Two coupled potential curves

(a) A particle on the line with two internal states has H = −d²/dx² + [[V₁, C], [C, V₂]] (ħ²/2m = 1), with V₁ = 4x² + 4x, V₂ = 9x² + 1 and C = 3x. Enclose its lowest energy E₀.
(b) As in (a), with V₂ = 9x² + 2.
(c) As in (a), with V₂ = 9x² + 4.

Bounds are rounded outwards (lower ones down, upper ones up). Gaps and percentages come from the rounded numbers as printed.

(a) Each channel obeys −d²/dx² ≥ W′ − W² with a W of its own. So with Uᵢ = Vᵢ + Wᵢ′ − Wᵢ², H ≥ E if U₁ > E and (U₁ − E)(U₂ − E) ≥ C² everywhere.

Take W₁ = W₂ = 7x/4 + 7/8, and E = 0. Then
  U₁ − E = 15x²/16 + 15x/16 + 63/64 = (15/16)(x + 1/2)² + 3/4
  U₂ − E = 95x²/16 − 49x/16 + 127/64
  (U₁ − E)(U₂ − E) − C² = 1425x⁴/256 + 345x³/128 − 2133x²/512 − 591x/512 + 8001/4096 = (1425/256)(x² + 23x/95 − 5/12)² + (89/608)(x − 19/178)² + 16837/17088
so E₀ ≥ 0.

Take W₁ = 7x/4 + 1 and W₂ = x + 1/2, and E = 1/10. Then
  U₁ − E = 15x²/16 + x/2 + 13/20 = (15/16)(x + 4/15)² + 7/12
  U₂ − E = 8x² − x + 33/20
  (U₁ − E)(U₂ − E) − C² = 15x⁴/2 + 49x³/16 − 881x²/320 + 7x/40 + 429/400 = (15/2)(x² + 49x/240 − 1/4)² + (1051/1536)(x + 3612/5255)² + 23583/84080
so E₀ ≥ 1/10 = 0.1.

Upper bound. Put exp(−a(x − bᵢ)²/2) in channel i, with overlap exp(−a(b₁ − b₂)²/4). For a = 2, b₁ = −2/3 and b₂ = −2/3, the channels' energies are 1 + 1 − 8/9 = 10/9 and 1 + 9/4 + 5 = 33/4, and their coupling is −2. So E₀ ≤ 337/72 − √((257/72)² + 4) < 0.59.

So 0.10 ≤ E₀ ≤ 0.59, a gap of 24% of the height above the lower adiabatic curve's minimum (2.07). Numerically (uncertified) E₀ ≈ 0.550. On the same scale the lower bounds 0.00 and 0.10 miss it by 27% and 22%, and the upper by 1.9%.

(b) Take W₁ = W₂ = 5x/3 + 1, and E = 1/6. Then
  U₁ − E = 11x²/9 + 2x/3 + 1/2 = (2/9)(x + 3/2)² + x²
  U₂ − E = 56x²/9 − 10x/3 + 5/2
  (U₁ − E)(U₂ − E) − C² = 616x⁴/81 + 2x³/27 − 91x²/18 + 5/4 = (x − 3/5)²[(616/81)(x + 1863/3080)² + 9899/46200] + (1/4)(x + 71/125)² + 5659/62500
so E₀ ≥ 1/6 > 0.16.

Take W₁ = 7x/4 + 1 and W₂ = 3x/2 + 3/4, and E = 1/5. Then
  U₁ − E = 15x²/16 + x/2 + 11/20 = (15/16)(x + 4/15)² + 29/60
  U₂ − E = 27x²/4 − 9x/4 + 219/80
  (U₁ − E)(U₂ − E) − C² = 405x⁴/64 + 81x³/64 − 4923x²/1280 + 21x/160 + 2409/1600 = (405/64)(x² + x/10 − 1/3)² + (99/320)(x + 59/66)² + 39091/70400
so E₀ ≥ 1/5 = 0.2.

For a = 2, b₁ = −2/3 and b₂ = −2/3, the channels' energies are 1 + 1 − 8/9 = 10/9 and 1 + 9/4 + 6 = 37/4, and their coupling is −2. So E₀ ≤ 373/72 − √((293/72)² + 4) < 0.65.

So 0.20 ≤ E₀ ≤ 0.65, a gap of 22% of the height above the lower adiabatic curve's minimum (2.04). Numerically (uncertified) E₀ ≈ 0.599. On the same scale the lower bounds 0.16 and 0.20 miss it by 22% and 20%, and the upper by 2.5%.

(c) Take W₁ = W₂ = 7x/4 + 1, and E = 1/3. Then
  U₁ − E = 15x²/16 + x/2 + 5/12 = (15/16)(x + 4/15)² + 7/20
  U₂ − E = 95x²/16 − 7x/2 + 53/12
  (U₁ − E)(U₂ − E) − C² = 1425x⁴/256 − 5x³/16 − 397x²/96 + 3x/4 + 265/144 = (x + 2/3)²[(1425/256)(x − 66/95)² + 3093/3800] + (81/400)(x − 32/27)²
so E₀ ≥ 1/3 > 0.333.

For a = 2, b₁ = −1/2 and b₂ = −3/4, the channels' energies are 1 + 1 − 1 = 1 and 1 + 9/4 + 145/16 = 197/16, and their coupling is −15e^(−1/32)/8. So E₀ ≤ 213/32 − √((181/32)² + 225e^(−1/16)/64) < 0.716.

So 0.333 ≤ E₀ ≤ 0.716, a gap of 19% of the height above the lower adiabatic curve's minimum (2.00). Numerically (uncertified) E₀ ≈ 0.6665. On the same scale the lower bound misses it by 17%, and the upper by 2.5%.